The Hartree–Fock weight in 4-pyrone, from energy moments

4-Pyrone, C₅H₄O₂, is the planar ring O–CH–CH–C(O)–CH–CH, numbered 1 to 6 in that order, with O7 on C4. The ring atoms lie on a circle in the yz plane, with z pointing from its centre to O1 and numbers increasing from +z towards +y, and outside bonds are radial. Its bonds, and their symmetric copies, are O1–C2 = 1.34, C2–C3 = 1.36, C3–C4 = 1.47, C4–O7 = 1.23 and C–H = 1.09 Å. Ĥ is the Coulomb Hamiltonian of 8 π electrons (42 more are frozen) in 7 orbitals: π₁² π₂² π₃² π₄² of Hartree–Fock (RHF) in cc-pVDZ, and the 3 virtual π combinations closest to the STO-3G space. Its rounded integrals define a finite-basis problem, not the continuum one. Energies are in mEh, with totals counted from E(RHF) = −341.382 Eh. The Fock levels are π₁ −670 (66% on O1), π₂ −529 (44% on O7), π₃ −401 (26% each on C2 and C6), π₄ −352 (27% on O7), π₅ 179 (28% on C4), π₆ 224 (26% each on C3 and C5) and π₇ 413 (34% on C4). Percentages are uncertified weights of orbitals on atoms and, below, of vectors in excitations i → a of the RHF determinant (only the largest are listed).

ψ is the lowest of 260 ¹A₁ states (in C₂v), with energy E₀. Bound w = |⟨Φ|ψ⟩|², for the RHF determinant Φ, from its Lanczos coefficients a_k (diagonal) and b_k, which encode its energy moments, and a sharp floor under the second level. Bounds are rounded outwards. Widths are taken from the printed bounds; other table entries, intermediate steps and diagnostics use unrounded values.

As exceptions, (V/D)², the share of the variance and the share of the slack come from the printed numbers.

The second ¹A₁ level (67% π₄ → π₅), rounded down, is β = 242. A verified Cholesky factorization of Ĥ − β plus a rank-one term proves that only ψ lies below it (this step needs the whole matrix, and is not timed below). So w is Φ's whole weight below 242. These are the heaviest excitations in ψ, each with the norm V and mean energy D of its part of ĤΦ, and the first-order weight (V/D)² (all uncertified):
excitation | coupling V | energy D | (V/D)² | weight in ψ
π₃ π₄ → π₅ π₆ | 75 | 818 | 0.0084 | 0.012
π₃² → π₆² | 80 | 754 | 0.011 | 0.011
π₃ π₄ → π₆ π₇ | 79 | 1038 | 0.0058 | 0.0089
π₄² → π₅² | 67 | 652 | 0.011 | 0.0082
π₂ π₄ → π₅ π₇ | 65 | 1137 | 0.0033 | 0.0057

Their V² make up 44% of the variance, b₁² = 248.07². With a₁ = 0, Cantelli's inequality gives w ≥ 242²/(242² + 248.07²) ≈ 0.487. Next, a₂ = 895.31, so the Ritz values are 447.655 ∓ √(447.655² + 248.07²) = −64.14 and 959.45. As E₀ is below the first, averaging (Ĥ − 959.45)² in Φ gives w ≤ (248.07² + 959.45²)/1023.59² ≈ 0.938 (Gauss). For the other side, the pivots of the Lanczos matrix minus β start from d₁ = −242, with d₂ = 895.31 − 242 + 248.07²/242 = 907.6. Closing the chain with a* = β + b₂²/d₂ = 242 + 410.11²/907.6 = 427.3 makes β an eigenvalue, with the levels −92.6, 242 and 1173.2 (Gauss–Radau) and the lowest eigenvector (1, −0.3733, 0.2945). No spectrum with these moments has less weight below β (Chebyshev–Markov–Stieltjes), so w ≥ 1/(1 + 0.3733² + 0.2945²) ≈ 0.815.

Repeating this for 9 steps (0.3 ms to find a_k and b_k), the lowest levels also enclose E₀ (Lehmann, Ritz). The last column uses the uncertified w = 0.90789:
k | a_k | b_k | d_k | a* | E₀ ≥ | E₀ ≤ | w ≥ | w ≤ | width/(1 − w)
1 | 0 | 248 | −242 | −12 | −254.3 | 0 | 0.487 | 1 | 5.6
2 | 895 | 410 | 908 | 427 | −92.7 | −64.1 | 0.815 | 0.938 | 1.3
3 | 1534 | 646 | 1107 | 619 | −76.5 | −71.3 | 0.889 | 0.919 | 0.33
4 | 1765 | 979 | 1146 | 1079 | −74.3 | −72.7 | 0.902 | 0.914 | 0.13
5 | 2138 | 1049 | 1059 | 1282 | −73.78 | −73.24 | 0.9063 | 0.9109 | 0.050
6 | 2098 | 875 | 816 | 1181 | −73.65 | −73.48 | 0.9073 | 0.9092 | 0.021
7 | 1908 | 842 | 726 | 1219 | −73.617 | −73.565 | 0.90770 | 0.90832 | 0.0067
8 | 2017 | 944 | 798 | 1360 | −73.608 | −73.591 | 0.90781 | 0.90804 | 0.0025
9 | 2508 | 1097 | 1148 | 1289 | −73.6036 | −73.5981 | 0.907862 | 0.907945 | 0.00090

At k = 3, 63% of the slack is in the lower bound, whose spectrum puts 0.049 at 242. The true second level has 0.0078, and the heaviest excited levels have 0.0078 at 242 (67% π₄ → π₅), 0.013 at 637 (16% π₃² → π₆²) and 0.0080 at 908 (33% π₂² → π₅²), uncertified. Lowering β to 84 or −10 would leave w ≥ 0.830 or 0.580. Knowing E₀ = −73.60 would give Eckart's w ≥ 242/315.60 ≈ 0.766, and Gordon's w ≤ 1/(1 + (73.60/248.07)²) ≈ 0.920, and then [0.893, 0.912] at k = 2, [0.9056, 0.9093] at k = 3 and [0.9072, 0.9084] at k = 4.